The hyperfine ground state of a vacancy with 9 nuclei

A spin 1/2, S₁, has H = Σ A S₁·I (model values, MHz) with 3 × ¹¹B (I = 3/2, A = 24), 3 × ¹⁴N (I = 1, A = 20) and 3 × ¹¹B (I = 3/2, A = 1). Bound the lowest energy E₀.

Bounds are rounded outwards (lower ones down, upper ones up), term by term in the sums for δ. Errors come from the printed bounds.

E₀ is at least the sum of the minima of H's parts, and for spins a ≤ b a dot product lies between −a(b+1) and ab. Nucleus by nucleus, E₀ ≥ −3×24×(1/2)×(3/2 + 1) − 3×20×(1/2)×(1 + 1) − 3×1×(1/2)×(3/2 + 1) = −153.75.

Call the groups' total spins S₂ to S₄. A star of bonds has no sign problem, so by Perron–Frobenius the ground state has each at its largest size, K = 3×3/2 = 9/2 for S₂, 3×1 = 3 for S₃ and 3×3/2 = 9/2 for S₄. Lieb–Mattis gives its total spin, S = |9/2 + 3 + 9/2 − 1/2| = 23/2. The collinear state gives E₀ ≤ −(1/2)×(24×9/2 + 20×3 + 1×9/2) = −86.25, and group by group E₀ ≥ −24×(1/2)×(9/2 + 1) − 20×(1/2)×(3 + 1) − 1×(1/2)×(9/2 + 1) = −108.75.

Slice the couplings into nested layers, each with one coupling to a sum of spins S(…):
  4 S₁·S₂ ≥ −4×(1/2)×(9/2 + 1) = −11
  19 S₁·S(2,3) ≥ −19×(1/2)×(15/2 + 1) = −80.75
  S₁·S(2,3,4) ≥ −1×(1/2)×(12 + 1) = −6.5
So E₀ ≥ −98.25.

For spin 1/2 and A > 0 the ground state has every group up and the central spin down, mixed with single flip-flops. Its energy is −ΣAK/2 − δ, where the secular equation reads δ = Σ A²K/(2ΣAK + 2δ − A). Here 2ΣAK = 345 and A²K = 24²×9/2 = 2592, 20²×3 = 1200, 1²×9/2 = 4.5. The right side falls with δ, so upper and lower bounds alternate, starting from half the largest A:
  δ ≤ 12 gives δ ≥ 2592/345 + 1200/349 + 4.5/368 ≥ 7.51 + 3.43 + 0.01 = 10.95
  δ ≥ 10.95 gives δ ≤ 2592/342.9 + 1200/346.9 + 4.5/365.9 ≤ 7.56 + 3.46 + 0.02 = 11.04
So E₀ ≥ −(345/4 + 11.04) = −97.29, and E₀ ≤ −97.2.

From above, couple spins of sizes a and b to c (a ⊗ b → c), step by step. In a coupled state Sᵢ acts as gᵢS(X) (projection theorem), with g = 1 at first. Joining X to Y adds the energy G times the product S(X)·S(Y), where G = Σ A gᵢgⱼ over the bonds between them:
  Align S(2,3) to 15/2: g = 2/5 for spin 3 and 3/5 for spin 9/2.
  S₁ with S(2,3), 1/2 ⊗ 15/2 → 7: product (56 − 0.75 − 63.75)/2 = −4.25, G = 24×(3/5) + 20×(2/5) = 22.4, energy −95.2; g scales by (0.75 − 4.25)/56 = −1/16 and 17/16.
  S(1,2,3) with S₄, 7 ⊗ 9/2 → 23/2: product (143.75 − 56 − 24.75)/2 = 31.5, G = 1×(−1/16) = −0.0625, energy −63/32.
So E₀ ≤ −95.2 − 63/32 < −97.168, with S = 23/2.

Diagonalizing 4 states certifies −97.276 ≤ E₀ ≤ −97.275 MHz. Measured from the upper end, and relative to the 11.025 that it gains below the collinear state, the errors are 512% for nuclei, 104% for groups, 8.8% for layers, 0.14% for δ's lower bound on E₀ and 0.97% for the coupled state. At total Sᶻ = 23/2, ⟨Sᶻ⟩ ≈ −0.440 for S₁, 4.459 for S₂, 2.981 for S₃ and 4.500 for S₄.